The first gap of the optical superlattice −0.5 cos 2x − 0.8 cos 8x

An atom on the infinite line has H = −d²/dx² + V with V = −0.5 cos 2x − 0.8 cos 8x, of period π, in recoil units. Bound the gap between bands 1 and 2.

Bounds are rounded outwards (lower ones down, upper ones up). Percentages, and bounds on the gap for this V, come from the printed numbers.

V is even, so by Floquet theory gap n lies between the levels aₙ and bₙ that grow out of cos nx and sin nx. Here they are a₁ and b₁, of antiperiod π. Adding the amplitudes gives V ≥ v = −1.3.

a₁ is the lowest level among cos x, cos 3x, cos 5x, …, where
V cos x = −0.25 cos x − 0.25 cos 3x − 0.4 cos 7x − 0.4 cos 9x
V cos 3x = −0.25 cos x − 0.65 cos 5x − 0.4 cos 11x
V cos 5x = −0.65 cos 3x − 0.25 cos 7x − 0.4 cos 13x
Twice the mean of f(H − E)g, for f and g up to cos 5x, is the matrix

  [0.75 − E, −0.25, 0]
  [−0.25, 9 − E, −0.65]
  [0, −0.65, 25 − E]

At E = 0.743 its pivots in Gaussian elimination (exact in sign) are 0.00700, −0.672 and 24.9. As one is negative, min–max gives a₁ < 0.743. On the omitted waves H − E ≥ q² + v − E, where q ≥ 7 is the wave number. So the Schur complement is at least the matrix minus Σ uuᵀ/(q² + v − E), with u each wave's column of couplings. For the lower bound take E = 0.736:

omitted | u | denominator
cos 7x | (−0.4, 0, −0.25) | 49 − 1.3 − 0.736 = 46.964
cos 9x | (−0.4, 0, 0) | 81 − 1.3 − 0.736 = 78.964
cos 11x | (0, −0.4, 0) | 121 − 1.3 − 0.736 = 118.964
cos 13x | (0, 0, −0.4) | 169 − 1.3 − 0.736 = 166.964

The entries that change are
(1, 1): 0.014 − 0.16/46.964 − 0.16/78.964 ≈ 0.008567
(1, 3): 0 − 0.1/46.964 ≈ −0.002129
(2, 2): 8.264 − 0.16/118.964 ≈ 8.262655
(3, 3): 24.264 − 0.0625/46.964 − 0.16/166.964 ≈ 24.261711

The pivots become 0.00857, 0.967 and 23.7. As none is negative, a₁ ≥ 0.736.

b₁ is the lowest level among sin x, sin 3x, sin 5x, …, where
V sin x = 0.25 sin x − 0.25 sin 3x + 0.4 sin 7x − 0.4 sin 9x
V sin 3x = −0.25 sin x + 0.15 sin 5x − 0.4 sin 11x
V sin 5x = 0.15 sin 3x − 0.25 sin 7x − 0.4 sin 13x
Up to sin 5x the matrix is

  [1.25 − E, −0.25, 0]
  [−0.25, 9 − E, 0.15]
  [0, 0.15, 25 − E]

At E = 1.242 its pivots are 0.00800, −0.0545 and 24.2. As one is negative, b₁ < 1.242. For the lower bound take E = 1.236:

omitted | u | denominator
sin 7x | (0.4, 0, −0.25) | 49 − 1.3 − 1.236 = 46.464
sin 9x | (−0.4, 0, 0) | 81 − 1.3 − 1.236 = 78.464
sin 11x | (0, −0.4, 0) | 121 − 1.3 − 1.236 = 118.464
sin 13x | (0, 0, −0.4) | 169 − 1.3 − 1.236 = 166.464

The entries that change are
(1, 1): 0.014 − 0.16/46.464 − 0.16/78.464 ≈ 0.0085173
(1, 3): 0 + 0.1/46.464 ≈ 0.0021522
(2, 2): 7.764 − 0.16/118.464 ≈ 7.7626494
(3, 3): 23.764 − 0.0625/46.464 − 0.16/166.464 ≈ 23.7616937

The pivots become 0.00852, 0.425 and 23.7. As none is negative, b₁ ≥ 1.236.

So 0.493 ≤ b₁ − a₁ ≤ 0.506. With other numbers of waves in each sector:

waves | a₁ | b₁ | uncertainty/gap | time
1 | [0.735, 0.751] | [1.234, 1.251] | 6.6% | 2 ms
2 | [0.7369, 0.7425] | [1.2364, 1.2420] | 2.2% | 2 ms
3 | [0.7369, 0.7425] | [1.2364, 1.2420] | 2.2% | 3 ms
4 | [0.7370, 0.7391] | [1.2365, 1.2386] | 0.84% | 2 ms
5 | [0.7370856, 0.7370872] | [1.2366107, 1.2366126] | 0.00070% | 2 ms

The gap therefore lies in [0.4995235, 0.4995270].

A band's Wannier function is centred on x = 0 if its two edges have the same parity, and on π/2 otherwise (Kohn, Zak). Certified with up to 24 waves, and rounded outwards:

band | bottom | top | centre
1 | a₀ ≥ −0.037 | a₁ ≤ 0.738 | 0
2 | b₁ ≥ 1.236 | b₂ ≤ 3.989 | 0
3 | a₂ ≥ 4.018 | a₃ ≤ 8.980 | 0

Changing one amplitude:

amplitude of cos 8x | a₁ − b₁
0.8 | [−0.500, −0.499]
0 | [−0.500, −0.499]
−0.4 | [−0.500, −0.499]
−0.8 | [−0.500, −0.499]
−1.6 | [−0.500, −0.499]
−2.4 | [−0.500, −0.499]